Casimir inequalities for a spin-(½, 1) Heisenberg strip with two sites, one triangle and five squares per cell

Each cell n ∈ ℤ has spins aₙ and bₙ of lengths ½ and 1 (ħ = 1), and

H = Σₙ [2 (aₙ·aₙ₊₁ + aₙ·bₙ₊₁ + bₙ·aₙ₊₂ + bₙ·bₙ₊₂) + aₙ·aₙ₊₂].

Bound the ground-state energy per cell, e, in exact rationals by adding angular momenta.

Bounds and percentage ranges are rounded outwards (lower ends down, upper ends up), but a fraction's decimal after ≈ is rounded to the nearest. The gap and percentages come from the printed bounds.

Averaged over n, let x = ⟨aₙ·aₙ₊₁⟩, y = ⟨aₙ·bₙ₊₁ + bₙ·aₙ₊₂⟩/2, z = ⟨aₙ·aₙ₊₂⟩ and u = ⟨bₙ·bₙ₊₂⟩, so that e = 2x + 4y + z + 2u. A block here is two groups of spins, with one coupling inside each and one between them. The pairs in a group of total length A add up to [A(A + 1) − Σs(s + 1)]/2, and groups of lengths A ≥ B have a scalar product in [−B(A + 1), AB]. A block's lowest level, averaged over its images under the lattice's symmetries, is a linear inequality on the means, and a linear program combines these.

Single bonds give x ≥ −3/4, y ≥ −1, z ≥ −3/4 and u ≥ −2, so e ≥ −3/2 − 4 − 3/4 − 4 = −41/4 = −10.25.

Blocks of three spins:
- (a₁ + a₂ + a₃)² ≥ 3/4 (spin ½ or more) puts its three pairs' sum at or above (3/4 − 3×3/4)/2, so 2x + z ≥ −3/4 (the last optimum had −9/4).
- a₃·(b₁ + b₄) ≥ −½×(2 + 1), so y ≥ −3/4 (was −1).
- b₃·(b₁ + b₅) ≥ −1×(2 + 1), so u ≥ −3/2 (was −2).
Then e = (2x + z) + 4y + 2u ≥ −3/4 − 3 − 3 = −27/4 = −6.75. An optimal point is x = −1/8, y = −3/4, z = −1/2, u = −3/2.

Blocks of four spins:
- b₃·(b₁ + a₂ + b₅) ≥ −1×(5/2 + 1), so y + 2u ≥ −7/2 (was −15/4).
Then e = (2x + z) + 3y + (y + 2u) ≥ −3/4 − 9/4 − 7/2 = −13/2 = −6.5. An optimal point is x = −1/4, y = −3/4, z = −1/4, u = −11/8.

Blocks of five spins:
- b₃·(b₁ + a₂ + a₅ + b₅) ≥ −1×(3 + 1), so y + u ≥ −2 (was −17/8).
Then e = (2x + z) + 2y + 2(y + u) ≥ −3/4 − 3/2 − 4 = −25/4 = −6.25. An optimal point is x = −1/4, y = −3/4, z = −1/4, u = −5/4. Such blocks of six gain nothing in x, y, z and u alone.

Bring in the uncoupled p = ⟨aₙ·bₙ + bₙ·aₙ₊₁⟩/2, q = ⟨aₙ·bₙ₊₂ + bₙ·aₙ₊₃⟩/2 and r = ⟨bₙ·bₙ₊₃⟩, which must cancel in the end:
- With b₁ + a₂ + a₄ + b₄ of length 0, 1, 2 or 3, 6 a₃·(b₁ + a₂ + a₄ + b₄) + b₁·a₂ + b₁·a₄ + b₁·b₄ + a₂·a₄ + a₂·b₄ + a₄·b₄ is at least 0 − 11/4 = −11/4, −6 − 7/4 = −31/4, −9 + 1/4 = −35/4 or −12 + 13/4 = −35/4, so 12x + 12y + z + 2p + 2q + r ≥ −35/4.
- a₃·(a₁ + b₁ + b₄ + a₅) ≥ −½×(3 + 1), so y + z ≥ −1.
- With b₁ + b₃ of length 0, 1 or 2, −2 a₁·(b₁ + b₃) + b₁·b₃ is at least 0 − 2 = −2, −1 − 1 = −2 or −2 + 1 = −1, so u − 2p − 2q ≥ −2.
- b₁·b₄ ≤ 1×1, so r ≤ 1.
Then e = (1/8)(12x + 12y + z + 2p + 2q + r) + (1/4)(2x + z) + (5/8)(y + z) + (15/8)(y + u) + (1/8)(u − 2p − 2q) − (1/8)r ≥ −35/32 − 3/16 − 5/8 − 15/4 − 1/4 − 1/8 = −193/32 ≈ −6.0313. An optimal point is x = −25/128, y = −41/64, z = −23/64, u = −87/64, p = 509/2560, q = 311/2560, r = 1.

Bring in the uncoupled t = ⟨aₙ·bₙ₊₃ + bₙ·aₙ₊₄⟩/2, which must cancel in the end:
- With a₂ + a₃ + b₃ + a₄ of length ½, 3/2 or 5/2, (b₁ + b₅)·(a₂ + a₃ + b₃ + a₄) + 2 (a₂·a₃ + a₂·b₃ + a₂·a₄ + a₃·b₃ + a₃·a₄ + b₃·a₄) is at least −3/2 − 7/2 = −5, −9/2 − 1/2 = −5 or −7 + 9/2 = −5/2, so 4x + 4y + 2z + 2u + 5p + 2q + t ≥ −5.
- With a₁ + b₁ + a₂ + b₄ of length 0, 1, 2 or 3, 6 a₃·(a₁ + b₁ + a₂ + b₄) + a₁·b₁ + a₁·a₂ + a₁·b₄ + b₁·a₂ + b₁·b₄ + a₂·b₄ is at least 0 − 11/4 = −11/4, −6 − 7/4 = −31/4, −9 + 1/4 = −35/4 or −12 + 13/4 = −35/4, so 7x + 12y + 6z + 2p + q + r + t ≥ −35/4.
- With a₃ + a₄ of length 0 or 1, (a₃ + a₄)·(b₁ + a₂ + a₅ + b₅) + 4 a₃·a₄ is at least 0 − 3 = −3 or −4 + 1 = −3, so 3x + y + z + q ≥ −3/2.
- With a₂ + b₄ of length ½ or 3/2, −3 b₁·(a₂ + b₄) + 2 a₂·b₄ is at least −3/2 − 2 = −7/2 or −9/2 + 1 = −7/2, so −3p + 2q − 3r ≥ −7/2.
- With a₁ + b₁ of length ½ or 3/2, −3 b₄·(a₁ + b₁) + 2 a₁·b₁ is at least −3/2 − 2 = −7/2 or −9/2 + 1 = −7/2, so 2p − 3r − 3t ≥ −7/2.
Then e = (11/1074)(4x + 4y + 2z + 2u + 5p + 2q + t) + (116/2685)(12x + 12y + z + 2p + 2q + r) + (334/2685)(7x + 12y + 6z + 2p + q + r + t) + (34/179)(3x + y + z + q) + (944/537)(y + u) + (119/537)(u − 2p − 2q) + (59/5370)(−3p + 2q − 3r) + (241/5370)(2p − 3r − 3t) ≥ −55/1074 − 203/537 − 1169/1074 − 51/179 − 1888/537 − 238/537 − 413/10740 − 1687/10740 = −3199/537 ≈ −5.9572.

All two-group blocks of up to six among nine consecutive spins (ordered a₁, b₁, a₂, …), with 12 unknowns, give e ≥ −5.6058 from 12 inequalities, a separate certificate that is not printed. The uncoupled p, q, r and t were picked with hindsight, by trying subsets of the means in this program's certificate.

From above, take products of blocks in which two groups at full length are coupled to their least total spin. The projection theorem gives the moments, and a bond between blocks has their product. Periods of 1, 2, 3 and 4 cells were searched.
- Single spins, repeated every four cells: point a₁, b₁, a₂, b₄ up and b₂, a₃, b₃, a₄ down. Then x = (2×1/4 − 2×1/4)/4 = 0, y = (−6×1/2 + 2×1/2)/8 = −1/4, z = −1/4 and u = −1, so e ≤ −13/4 = −3.25.
- Pairs: nothing lower was found.
- Up to four spins, repeated every four cells: couple b₁ + a₅ (spin 3/2) with a₃ + b₃ (spin 3/2) to a singlet, so that, for example, ⟨b₁·b₃⟩ = −5/3, ⟨a₃·a₅⟩ = −5/12 and ⟨b₁·a₃⟩ = −5/6; likewise b₂ + a₆ with a₄ + b₄. Then x = 0, y = (4×0 − 4×5/6)/8 = −5/12, z = (2×0 − 2×5/12)/4 = −5/24 and u = (−2×5/3 + 2×0)/4 = −5/6, so e ≤ −85/24 ≈ −3.5417.

Numerically, weighted clusters of 10 spins certify e ≥ −5.543 (0.6 s for the best cluster tried), and a matrix-product state of bond dimension 32 certifies e ≤ −4.948 (1 s). The gap between the rational bounds −5.6058 (from all two-group blocks) and −85/24 is 2.06, about 42% of |e| ≈ 4.948. By the numerical bounds, the rational lower bound's own error is 3 to 32% of that gap.

The matrix-product state has x = −0.0891, y = −0.5766, z = −0.2261, u = −1.1188, p = 0.2940, q = −0.0961, r = 0.4640 and t = 0.3924 (uncertified). Its excess over −3199/537, which includes its own error, is the sum of each inequality's slack times its multiplier:

inequality | slack | multiplier | product
4x + 4y + 2z + 2u + 5p + 2q + t ≥ −5 | 1.3176 | 11/1074 | 0.0135
12x + 12y + z + 2p + 2q + r ≥ −35/4 | 1.3953 | 116/2685 | 0.0603
7x + 12y + 6z + 2p + q + r + t ≥ −35/4 | 1.1988 | 334/2685 | 0.1491
3x + y + z + q ≥ −3/2 | 0.3339 | 34/179 | 0.0634
y + u ≥ −2 | 0.3046 | 944/537 | 0.5355
u − 2p − 2q ≥ −2 | 0.4854 | 119/537 | 0.1076
−3p + 2q − 3r ≥ −7/2 | 1.0338 | 59/5370 | 0.0114
2p − 3r − 3t ≥ −7/2 | 1.5188 | 241/5370 | 0.0682

These products, from the rounded means, add up to 1.0090.

With coupling J on the x, y and u bonds, e = Jx + 2Jy + z + Ju. Keep to coupled pairs. Other blocks then matter too:
- a₃·(a₁ + a₅) ≥ −½×(1 + 1), so z ≥ −1/2.
- a₃·(b₁ + a₂ + b₄) ≥ −½×(5/2 + 1), so x + 2y ≥ −7/4.

J | optimal x, y, z, u | e ≥
0 to 2/3 | −1/8, −1/2, −1/2, −3/2 | −1/2 − (21/8)J
2/3 to 4 | −1/4, −3/4, −1/4, −5/4 | −1/4 − 3J